Adsorbed layer on the square lattice, with a hard core, V₇, V₈, V₉ and V₁₀

The infinite square lattice consists of the integer points (x, y), with metric R² = x² + y². Each site has an occupation n = 0 or 1, and H = Σ V nᵢnⱼ, counting each pair once, with couplings labelled by symmetry class. No two particles may form a pair of class 1, 2, 3, 4, 5 or 6. The particles model adatoms on the hollow sites of an fcc(100) face, ignoring any lower symmetry of the substrate.

class | R² | example | pairs per site
1 | 1 | (0,0) to (1,0) | 2
2 | 2 | (0,0) to (1,1) | 2
3 | 4 | (0,0) to (2,0) | 2
4 | 5 | (0,0) to (2,1) | 4
5 | 8 | (0,0) to (2,2) | 2
6 | 9 | (0,0) to (3,0) | 2
7 | 10 | (0,0) to (3,1) | 4
8 | 13 | (0,0) to (3,2) | 4
9 | 16 | (−3,0) to (1,0) | 2
10 | 17 | (−3,0) to (1,1) | 4

Bound the least energy per site E₀ at each coverage θ from 0 to close packing, for (V₇, V₈, V₉, V₁₀) = (4, −3, 1, 1), (5, −2, 3, −1), (3, 1, 1, 1) and (12, 10, −3, 6).

With spatial averages θ = ⟨n⟩ and P = ⟨nᵢnⱼ⟩, the energy per site is E = 4V₇P₇ + 4V₈P₈ + 2V₉P₉ + 4V₁₀P₁₀. An inequality that holds in every state of a small cluster can be averaged over all the cluster's symmetry images. That makes it a linear constraint on these moments in any configuration, periodic or not. Below, a, b, c, … are the values on a cluster's sites, in order, and brackets give the classes of their pairs. Coexisting domains of two structures attain the chord between their points (θ, E). Kanamori's method proves a chord to be E₀ by writing E minus the chord as a sum of nonnegative terms.

For (4, −3, 1, 1), E = 16P₇ − 12P₈ + 2P₉ + 4P₁₀. A search of periodic cells suggests these structures, with moments (θ, P₇, P₈, P₉, P₁₀):
I: the empty lattice; (0, 0, 0, 0, 0); E = 0
II: particles only where 3x + 2y ≡ 0 mod 13 (13-site √13×√13 cell); (1/13, 0, 1/26, 0, 0); E = −6/13
III: particles only where 3x + 2y ≡ 0 mod 12 (12-site cell); (1/12, 0, 1/24, 1/24, 0); E = −5/12
IV: particles only where 3x − y ≡ 0 mod 10 (10-site √10×√10 cell); (1/10, 1/20, 0, 0, 0); E = 4/5

On the 5-site cluster a (1,0), b (2,0), c (0,1), d (0,2), e (3,3) [ab, ac, ad, bc, bd, cd excluded; be, de in class 7; ae, ce in 8], L₁ = ⟨e(1−a)(1−b)(1−c)(1−d)⟩ = θ − 2P₇ − 2P₈ ≥ 0.
Chord I–II is exact, as E + 6θ = 6L₁ + 28P₇ + 2P₉ + 4P₁₀ ≥ 0.
On the 13-site cluster a (1,−1), b (0,0), c (1,0), d (2,0), e (−1,1), f (0,1), g (1,1), k (2,1), l (3,1), m (0,2), o (1,2), p (2,2), r (1,3) [68 pairs excluded; am, ap, bl, br, de, dr, ep, lm in 7; ar, el in 9], the integer N = a+b+c+d+e+f+g+k+l+m+o+p+r has ⟨N⟩ = 13θ and ⟨N²⟩ = 13θ + 16P₇ + 4P₉, so (N−1)(N−2) ≥ 0 gives L₂ = 1 − 13θ + 8P₇ + 2P₉ ≥ 0.
Chord II–III is exact, as E − (7θ − 1) = 6L₁ + L₂ + 20P₇ + 4P₁₀ ≥ 0.
On a (0,−1), b (1,−1), c (−1,0), d (0,0), e (1,0), f (2,0), g (−1,1), k (0,1), l (1,1), m (2,1), o (0,2), p (1,2) [62 pairs excluded; ap, bo, cm, fg in 7], N = a+b+c+d+e+f+g+k+l+m+o+p has ⟨N⟩ = 12θ and ⟨N²⟩ = 12θ + 8P₇, so (N−1)(N−2) ≥ 0 gives L₃ = 1 − 12θ + 4P₇ ≥ 0.
On a (0,−1), b (1,−1), c (−1,0), d (0,0), e (1,0), f (2,0), g (3,0), k (−1,1), l (0,1), m (1,1), o (2,1), p (0,2), r (1,2) [69 pairs excluded; ag, ar, bp, co, fk, gl in 7; gp in 8; cg in 9; gk in 10], N = a+b+c+d+e+f+g+k+l+m+o+p+r has ⟨N⟩ = 13θ and ⟨N²⟩ = 13θ + 12P₇ + 2P₈ + 2P₉ + 2P₁₀, so (N−1)(N−2) ≥ 0 gives L₄ = 1 − 13θ + 6P₇ + P₈ + P₉ + P₁₀ ≥ 0.
Chord III–IV is exact, as E − (73θ − 13/2) = 7L₁ + (9/2)L₃ + 2L₄ + 2P₁₀ ≥ 0.
Also 1/10 − θ = (1/5)L₁ + (1/10)L₃ + (2/5)P₈, so IV is close-packed.

So at chemical potential μ the ground state has θ = 1/13 for −6 < μ < 7 and θ = 1/12 for 7 < μ < 73. A linear program at fixed θ also bounds E₀, starting from the range that the one-site moment leaves each term alone (Fréchet's inequalities). The table gives its bound at the θ of II, III and IV as larger clusters are admitted, and the worst gap there, relative to |E| = 4/5 of IV.

θ | 1/13 | 1/12 | 1/10 | gap
each term alone (Fréchet) | −12/13 | −1 | −6/5 | 250%
plus L on ≤ 5 sites | −6/13 | −1/2 | −3/5 | 175%
plus L on ≤ 12 sites | −6/13 | −1/2 | 4/5 | 10%
plus L on ≤ 13 sites | −6/13 | −5/12 | 4/5 | 0

For (5, −2, 3, −1), E = 20P₇ − 8P₈ + 6P₉ − 4P₁₀. The candidates are:
I: θ = 0, E = 0
II: θ = 1/13, E = −4/13
V: particles only where 3x − y ≡ 0 mod 11 (11-site cell); (1/11, 1/44, 1/44, 0, 1/44); E = 2/11
IV: θ = 1/10, E = 1

On a (3,−1), b (−1,0), c (0,0), d (0,1), e (1,2) [bc, bd, be, cd, ce, de excluded; ac in 7; ad, ae in 8; ab in 10], L₅ = ⟨a(1−b)(1−c)(1−d)(1−e)⟩ = θ − P₇ − 2P₈ − P₁₀ ≥ 0.
Chord I–II is exact, as E + 4θ = 4L₅ + 24P₇ + 6P₉ ≥ 0.
Chord II–V is exact, as E − (35θ − 3) = 3L₂ + 4L₅ ≥ 0.
On a (1,−2), b (0,0), c (1,0), d (2,0), e (−2,1), f (0,1), g (2,1), k (4,1), l (0,2), m (1,2), o (2,2), p (1,4), add these lines, whose means follow the arrows:
  a + e + k + p → 4θ
  −(af + ag + ce + ck + em + fp + gp + km) → −8P₇
  −(am + cp + eg + fk) → −4P₉
  −(al + ao + bk + bp + de + dp + eo + kl) → −8P₁₀
Over 64 allowed states the least sum is 0, so L₆ = θ − 2P₇ − P₉ − 2P₁₀ ≥ 0.
Chord V–IV is exact, as E − (90θ − 8) = 4L₁ + 8L₃ + 2L₆ + 8P₉ ≥ 0.
So θ = 1/13 for −4 < μ < 35 and θ = 1/11 for 35 < μ < 90. At θ = 1/10 the linear program's bound, with Fréchet's inequalities always kept, drops from 1 to 4/5 without L₁ and 4/5 without L₆. No other single L matters there.

For (3, 1, 1, 1), E = 12P₇ + 4P₈ + 2P₉ + 4P₁₀. The candidates are:
I: θ = 0, E = 0
VI: particles only at (0,0), with periods (3,3), (3,−3) (18-site 3√2×3√2 cell); (1/18, 0, 0, 0, 0); E = 0
VII: particles only where 3x + 2y ≡ 0 mod 15 (15-site cell); (1/15, 0, 1/60, 0, 0); E = 1/15
II: θ = 1/13, E = 2/13
III: θ = 1/12, E = 1/4
IV: θ = 1/10, E = 3/5

Chord I–VI is exact, as E = 12P₇ + 4P₈ + 2P₉ + 4P₁₀ ≥ 0.
On a (0,−1), b (1,−1), c (−2,0), d (−1,0), e (0,0), f (1,0), g (2,0), k (3,0), l (−2,1), m (−1,1), o (0,1), p (1,1), r (2,1), s (3,1), t (−1,2), u (0,2), v (1,2), w (2,2), β (0,3), γ (1,3), add:
  −(a + b + d + e + f + g + l + m + o + p + r + s + t + u + v + w + β + γ) → −18θ
  at + av + bu + bw + dr + dβ + es + eγ + fl + fβ + gm + gγ + lv + mw + rt + su → 16P₇
  as + aw + bl + bt + cβ + dw + dγ + gt + gβ + kγ + lγ + sβ → 12P₈
  aβ + bγ + lr + ms → 4P₉
  aγ + bβ + ds + gl + lw + st → 6P₁₀
  ls − ck → 0, in a further class 13′, with R² = 25
Over 97 allowed states the least sum is −1, so L₇ = 1 − 18θ + 16P₇ + 12P₈ + 4P₉ + 6P₁₀ ≥ 0.
Chord VI–VII is exact, as E − (6θ − 1/3) = (1/3)L₇ + (20/3)P₇ + (2/3)P₉ + 2P₁₀ ≥ 0.
On a (0,−1), b (1,−1), c (2,−1), d (−1,0), e (0,0), f (1,0), g (2,0), k (3,0), l (−1,1), m (0,1), o (1,1), p (2,1), r (3,1), s (0,2), t (1,2), u (2,2), v (1,3) [107 pairs excluded; ak, at, bs, bu, cd, ct, dp, er, ev, gl, gv, km, lu, rs in 7; ar, au, cl, cs, du, dv, ks, kv in 8; bv, dk, lr in 9; av, cv, dr, kl in 10], N = a+b+c+d+e+f+g+k+l+m+o+p+r+s+t+u+v has ⟨N⟩ = 17θ and ⟨N²⟩ = 17θ + 28P₇ + 16P₈ + 6P₉ + 8P₁₀, so (N−1)(N−2) ≥ 0 gives L₈ = 1 − 17θ + 14P₇ + 8P₈ + 3P₉ + 4P₁₀ ≥ 0.
Chord VII–II is exact, as E − ((17/2)θ − 1/2) = (1/2)L₈ + 5P₇ + (1/2)P₉ + 2P₁₀ ≥ 0.
On a (0,−1), b (1,−1), c (−1,0), d (0,0), e (1,0), f (2,0), g (3,0), k (−1,1), l (0,1), m (1,1), o (2,1), p (3,1), r (0,2), s (1,2), t (2,2) [87 pairs excluded; ag, as, br, bt, co, dp, fk, gl, kt, pr in 7; ap, at, ct, gr in 8; cg, kp in 9; cp, gk in 10], N = a+b+c+d+e+f+g+k+l+m+o+p+r+s+t has ⟨N⟩ = 15θ and ⟨N²⟩ = 15θ + 20P₇ + 8P₈ + 4P₉ + 4P₁₀, so (N−1)(N−2) ≥ 0 gives L₉ = 1 − 15θ + 10P₇ + 4P₈ + 2P₉ + 2P₁₀ ≥ 0.
Chord II–III is exact, as E − (15θ − 1) = L₉ + 2P₇ + 2P₁₀ ≥ 0.
Chord III–IV is exact, as E − (21θ − 3/2) = (1/2)L₃ + L₉ + 2P₁₀ ≥ 0.
So θ = 1/18 for 0 < μ < 6, θ = 1/15 for 6 < μ < 17/2, θ = 1/13 for 17/2 < μ < 15 and θ = 1/12 for 15 < μ < 21.

For (12, 10, −3, 6), E = 48P₇ + 40P₈ − 6P₉ + 24P₁₀. The candidates are:
I: θ = 0, E = 0
VIII: particles only at (0,0), with periods (4,0), (0,4) (16-site 4×4 cell); (1/16, 0, 0, 1/16, 0); E = −3/8
IX: particles only where 3x − y ≡ 0 mod 12 (12-site cell); (1/12, 1/48, 0, 1/24, 0); E = 3/4
IV: θ = 1/10, E = 12/5

Chord I–VIII is exact, as E + 6θ = 6L₆ + 60P₇ + 40P₈ + 36P₁₀ ≥ 0.
On a (−1,−1), b (0,−1), c (1,−1), d (2,−1), e (−1,0), f (0,0), g (1,0), k (2,0), l (3,0), m (−1,1), o (0,1), p (1,1), r (2,1), s (3,1), t (−1,2), u (0,2), v (1,2), w (2,2), β (0,3), γ (1,3), add:
  l + β − (s + γ) − 2(a + b + c + d + e + f + g + k + m + o + p + r + t + u + v + w) → −32θ
  3(bl + eβ) + 2(ak + au + bt + bv + cu + cw + de + dv + er + km + mw + rt) + fs + fγ + kγ + su − (gβ + lo) → 32P₇
  2(ar + av + bw + ct + dm + du + ew + kt) + bs + eγ − (kβ + lu) → 16P₈
  cγ + ms − (bβ + el) → 0, in class 9
  al + aβ + bγ + dγ + es + st − (cβ + lm) → 4P₁₀
  2(aw + dt) − 4lβ → 0, in a further class 11, with R² = 18
  as + aγ − (dβ + lt) → 0, in a further class 12, with R² = 20
Over 91 allowed states the least sum is −2, so L₁₀ = 1 − 16θ + 16P₇ + 8P₈ + 2P₁₀ ≥ 0.
Chord VIII–IX is exact, as E − (54θ − 15/4) = 6L₆ + (15/4)L₁₀ + 10P₈ + (57/2)P₁₀ ≥ 0.
On a (0,−1), b (1,−1), c (2,−1), d (−1,0), e (0,0), f (1,0), g (2,0), k (−1,1), l (0,1), m (1,1), o (2,1), p (0,2), r (1,2), s (2,2) [79 pairs excluded; ar, bp, bs, cd, cr, do, gk, ks in 7; as, ck, cp, ds in 8], N = a+b+c+d+e+f+g+k+l+m+o+p+r+s has ⟨N⟩ = 14θ and ⟨N²⟩ = 14θ + 16P₇ + 8P₈, so (N−1)(N−2) ≥ 0 gives L₁₁ = 1 − 14θ + 8P₇ + 4P₈ ≥ 0.
Chord IX–IV is exact, as E − (99θ − 15/2) = 6L₆ + (15/2)L₁₁ + 10P₈ + 36P₁₀ ≥ 0.
So θ = 1/16 for −6 < μ < 54 and θ = 1/12 for 54 < μ < 99. At θ = 1/10 the linear program's bound drops from 12/5 to 9/5 without L₆. No other single L matters there.

The searches whose results were kept took 2 s.